Quantum Max Cut on a graph with 14 vertices and 22 edges, with weights

On 14 qubits, hᵢⱼ = (1 − SWAPᵢⱼ)/2 projects on a singlet. Bound the top eigenvalue λ of Σ w hᵢⱼ over the 22 edges:
w = 3 on 2–3, 7–8, 11–13
w = 2 on 3–4, 4–5, 5–6, 5–12, 6–7, 11–12
w = 1 on 1–2, 1–3, 2–5, 3–10, 5–8, 5–10, 5–13, 7–9, 7–10, 8–9, 10–11, 11–14, 13–14

Bounds are rounded outwards (lower ones down, upper ones up). Percentages come from the printed bounds, and the share of λ that the matching achieves is rounded down.

Any state's score bounds λ from below. A maximum cut, {1,2,4,6,8,9,10,12,13,14} | {3,5,7,11}, misses 1–2, 8–9, 13–14, and scores 31/2 as a product state. Singlets on the matching 2–3, 4–5, 7–8, 11–13 leave 1/4 on the other edges, and score 11 + 23/4 = 16.75.

From above, a star of d edges has Σh ≤ (d+1)/2, so the positive parts of 2⟨h⟩ − 1 form a fractional matching. Its dual, yᵢ + yⱼ ≥ w with y = 2 on {3,5,7,11} and 1 on {2,8,13} (0 elsewhere), gives λ ≤ (34 + 11)/2 = 22.5.

Squares of Hermitian operators are nonnegative, and expand by h² = h and {hᵢⱼ, hᵢₖ} = (hᵢⱼ + hᵢₖ − hⱼₖ)/2. Images are under the 6 symmetries generated by (6 12)(7 11)(8 13)(9 14) and (1 9)(2 8)(3 7)(4 6).
  (5 − 3(h₂,₃ + h₃,₄) − h₃,₁₀)² = 25 − 15(h₂,₃ + h₃,₄) − 6h₃,₁₀ − 4.5h₂,₄ − 1.5(h₂,₁₀ + h₄,₁₀), weight 4, 3 images
  (7 − 4(h₂,₃ + h₃,₄) − 2h₃,₁₀)² = 49 − 28(h₂,₃ + h₃,₄) − 16h₃,₁₀ − 8h₂,₄ − 4(h₂,₁₀ + h₄,₁₀), weight 3, 3 images
  (2 − (h₄,₅ + h₅,₆ + h₅,₁₂))² = 4 − 2(h₄,₅ + h₅,₆ + h₅,₁₂) − 0.5(h₄,₆ + h₄,₁₂ + h₆,₁₂), weight 6
  (6 − (h₂,₅ + h₅,₈ + h₅,₁₀ + h₅,₁₃) − 2(h₄,₅ + h₅,₆ + h₅,₁₂))² ≤ 36 − 6.5(h₂,₅ + h₅,₈ + h₅,₁₀ + h₅,₁₃) − 12(h₄,₅ + h₅,₆ + h₅,₁₂) (non-edges dropped), weight 11
  (3 − 2(h₁,₂ + h₁,₃ + h₂,₃))² = 9 − 6(h₁,₂ + h₁,₃ + h₂,₃), weight 12, 3 images
The weighted sum is ≥ 0, with constant 3×4×25 + 3×3×49 + 6×4 + 11×36 + 3×12×9 = 1485. Dropping non-edges, each coefficient of −h should reach 72w:
  1–2, 8–9, 13–14: 12×6 = 72
  1–3, 7–9, 11–14: 12×6 = 72
  2–3, 7–8, 11–13: 4×15 + 3×28 + 12×6 = 216
  2–5, 5–8, 5–13: 11×6.5 = 71.5, short by 0.5 each
  3–4, 6–7, 11–12: 4×15 + 3×28 = 144
  3–10, 7–10, 10–11: 4×6 + 3×16 = 72
  4–5, 5–6, 5–12: 6×2 + 11×12 = 144
  5–10: 11×6.5 = 71.5, short by 0.5
Since h ≤ 1, λ ≤ (1485 + 2)/72 < 20.6528.

Diagonalization certifies 19.94948 ≤ λ ≤ 19.94949. Measured from the lower end, the stars are 13% off and these squares 3.5%. At level k of a hierarchy, a semidefinite program finds the best sum of squares of degree-k polynomials in Paulis or swaps:
  Pauli level 1 (25 moments): λ ≤ 29.8162, 49% off
  swap level 1 (587 moments, 0.2 s): λ ≤ 20.0802, 0.66% off
  Pauli level 2 (587 moments, 0.7 s): λ ≤ 19.9972, 0.24% off
  swap level 1 plus products of two edges (2383 moments, 10 s): λ ≤ 19.95019, 0.0036% off

Uncertified ⟨h⟩ at swap level 1 (in brackets, the top eigenstate), for one edge of each symmetry class: 0.65 (0.64) on 1–2, 0.05 (0.03) on 1–3, 0.77 (0.78) on 2–3, 0.45 (0.46) on 2–5, 0.67 (0.66) on 3–4, 0.50 (0.49) on 3–10, 0.62 (0.60) on 4–5, 0.52 (0.54) on 5–10.

Total spin 7 scores 0. For each lower total spin S, the top eigenvalue, and its bound from swap level 1 with ⟨hS²⟩ = S(S+1)⟨h⟩ imposed:
  S = 6, irrep [13,1], dimension 14 − 1 = 13: 6.330; bound 6.330
  S = 5, irrep [12,2], dimension 91 − 14 = 77: 11.234; bound 11.500
  S = 4, irrep [11,3], dimension 364 − 91 = 273: 15.760; bound 16.194
  S = 3, irrep [10,4], dimension 1001 − 364 = 637: 19.580; bound 19.665
  S = 2, irrep [9,5], dimension 2002 − 1001 = 1001: 19.743; bound 19.908
  S = 1, irrep [8,6], dimension 3003 − 2002 = 1001: 19.873; bound 20.044
  S = 0, irrep [7,7], dimension 3432 − 3003 = 429: 19.949; bound 20.064
Only S = 0 and 1 have bounds reaching λ.

By the printed squares alone, the matching achieves 16.75/20.6528 ≥ 81.1% of λ.